Sturmian bounds for H₆⁵⁺ as a piece of the triangular lattice

Nuclei 1–6, each of charge 1, are fixed in the xy plane at (0,0), (1,1), (2,0), (2,2), (4,2) and (6,2), with x in units of 0.6 and y in units of 0.6√3. An electron in ℝ³, at distances r₁, …, r₆ from them, has H = −½Δ − 1/r₁ − … − 1/r₆ in atomic units. We enclose its ground energy E.

Bounds are rounded outwards (lower ones down, upper ones up), and the ratios Mv/v up for E's lower bound and down for its upper one. Gaps and percentages of −E come from the printed bounds.

The point group is Cs, and no two sites are equivalent. The table gives the distances Rᵢⱼ, the potential of the other charges Zⱼ, and ⟨H⟩ (rounded up) in each nucleus's own 1s orbital. Distances, overlaps and matrices are shown rounded, but used unrounded.
site | to 1 | to 2 | to 3 | to 4 | to 5 | to 6 | Σ Zⱼ/Rᵢⱼ | 1s energy
1 | 0 | 1.2 | 1.2 | 2.4 | 3.17 | 4.16 | 2.64 | −2.79
2 | 1.2 | 0 | 1.2 | 1.2 | 2.08 | 3.17 | 3.30 | −3.27
3 | 1.2 | 1.2 | 0 | 2.08 | 2.4 | 3.17 | 2.88 | −3.00
4 | 2.4 | 1.2 | 2.08 | 0 | 1.2 | 2.4 | 2.98 | −3.10
5 | 3.17 | 2.08 | 2.4 | 1.2 | 0 | 1.2 | 2.88 | −3.00
6 | 4.16 | 3.17 | 3.17 | 2.4 | 1.2 | 0 | 2.12 | −2.43
Site 2 gives E ≤ −3.27, and merging all 6 units of charge gives E ≥ −18.

In the inner product of −½Δ + k²/2, k/rᵢ = Σₙ Pᵢₙ/n, where Pᵢₙ projects on the n² Sturmians of shell n about site i (hydrogen orbitals, all with exponent k). So H ≥ −k²/2 exactly when K = Σ ZᵢPᵢₙ/n is at most k (Birman–Schwinger). Past shell N, replacing 1/n by 1/(N+1) raises K and gives a lower bound on E, while replacing it by 0 gives an upper bound. As Σₙ Pᵢₙ = 1, either leaves a finite matrix.

For N = 1, K ≤ 3 + ½Σ ZᵢPᵢ₁, and that sum's nonzero eigenvalues are those of Mᵢⱼ = S(Rᵢⱼ)Zⱼ, with the overlap S(R) = (1+kR)e^(−kR). For a positive v, the top one lies between the least and greatest (Mv)ᵢ/vᵢ (Collatz–Wielandt). At k = 3.6, S(1.2) = 0.071, S(2.08) = 0.0048, S(2.4) = 0.0017 and the rest are under 0.0005. Here are M and a v:
M | 1 | 2 | 3 | 4 | 5 | 6 | v | Mv/v
1 | 1 | 0.071 | 0.071 | 0.002 | <0.001 | <0.001 | 3 | 1.143
2 | 0.071 | 1 | 0.071 | 0.071 | 0.005 | <0.001 | 3 | 1.192
3 | 0.071 | 0.071 | 1 | 0.005 | 0.002 | <0.001 | 3 | 1.146
4 | 0.002 | 0.071 | 0.005 | 1 | 0.071 | 0.002 | 2 | 1.188
5 | <0.001 | 0.005 | 0.002 | 0.071 | 1 | 0.071 | 2 | 1.117
6 | <0.001 | <0.001 | <0.001 | 0.002 | 0.071 | 1 | 1 | 1.146
So K ≤ 3 + 1.192/2 ≤ 3.6, and E ≥ −6.48.
For the upper bound, K ≥ Σ ZᵢPᵢ₁. At k = 1.85, S(1.2) = 0.350, S(2.08) = 0.104, S(2.4) = 0.064, S(3.17) = 0.019 and S(4.16) = 0.0040. Here are M and a v:
M | 1 | 2 | 3 | 4 | 5 | 6 | v | Mv/v
1 | 1 | 0.350 | 0.350 | 0.064 | 0.019 | 0.004 | 5 | 1.850
2 | 0.350 | 1 | 0.350 | 0.350 | 0.104 | 0.019 | 6 | 1.949
3 | 0.350 | 0.350 | 1 | 0.104 | 0.064 | 0.019 | 5 | 1.932
4 | 0.064 | 0.350 | 0.104 | 1 | 0.350 | 0.064 | 5 | 1.892
5 | 0.019 | 0.104 | 0.064 | 0.350 | 1 | 0.350 | 4 | 1.871
6 | 0.004 | 0.019 | 0.019 | 0.064 | 0.350 | 1 | 2 | 1.976
So K reaches 1.850 ≥ 1.85, and E ≤ −1.71125.

More shells, with k tuned, give these bounds in interval arithmetic. Only functions invariant under Cs are needed, as the ground state is positive.
N | functions | tail 6/(N+1) | lower | upper | gap/(−E) | time
1 | 6 | 3 | −6.42 | −1.76 | 124% | 50 ms
2 | 24 | 2 | −4.44 | −2.61 | 49% | 40 ms
3 | 60 | 3/2 | −3.98 | −3.18 | 21% | 40 ms
4 | 120 | 6/5 | −3.84 | −3.48 | 9.6% | 60 ms
6 | 336 | 6/7 | −3.774 | −3.701 | 1.9% | 0.1 s
8 | 720 | 2/3 | −3.763 | −3.740 | 0.61% | 0.6 s
11 | 1716 | 1/2 | −3.7589 | −3.7512 | 0.21% | 4.5 s
From N = 6 to 11 the gap falls like N^−3.7. The upper bound passes site 2's −3.27 by N = 4. An uncertified Ritz calculation in 294 Gaussians gives −3.7561.

A cut only misprices the weight beyond it. Here, uncertified, are the N = 11 trial state's weights ⟨Pᵢₙ⟩ in percent, the Gaussians' ⟨1/rᵢ⟩ = −∂E/∂Zᵢ, and the same derivative of the N = 2 lower bound.
site | n=1 | 2 | 3 | 4 | 5 | 6 | 7 | n>7 | ⟨1/rᵢ⟩ | at N=2
1 | 12.8 | 28.3 | 31.0 | 15.9 | 6.2 | 2.8 | 1.1 | 1.9 | 0.756 | 1.26
2 | 45.0 | 36.2 | 13.6 | 2.9 | 1.2 | 0.4 | 0.2 | 0.5 | 1.20 | 1.56
3 | 21.3 | 34.8 | 27.5 | 10.4 | 3.4 | 1.0 | 0.5 | 1.1 | 0.899 | 1.31
4 | 22.9 | 32.3 | 26.3 | 12.8 | 3.3 | 1.0 | 0.4 | 1.0 | 0.905 | 1.05
5 | 9.1 | 17.5 | 26.8 | 24.6 | 13.1 | 4.5 | 1.9 | 2.5 | 0.641 | 0.870
6 | 0.7 | 3.4 | 10.5 | 20.3 | 25.6 | 20.0 | 9.1 | 10.4 | 0.379 | 0.779
So ⟨−½Δ⟩ ≈ −3.756 + 0.756 + 1.20 + 0.899 + 0.905 + 0.641 + 0.379 ≈ 1.0. Cutting only some sites from 8 shells to 2 drops the lower bound from −3.763 to −4.015 for {6} (6.7% of −E), −3.885 for {5} (3.3%), −3.840 for {1} (2.1%), −3.808 for {4} (1.2%), −3.805 for {3} (1.1%) and −3.778 for {2} (0.40%).

Changing the charge of {2}, at N = 8:
charge | E
0.25 | [−3.034, −3.015]
0.5 | [−3.241, −3.223]
0.75 | [−3.482, −3.463]
1 | [−3.763, −3.740]
1.25 | [−4.088, −4.055]
1.5 | [−4.460, −4.411]
E is concave in it, with slope −⟨1/r₂⟩. So the chords from 1 to 0.75 and 1.25 prove 1.0 ≤ ⟨1/r₂⟩ ≤ 1.40.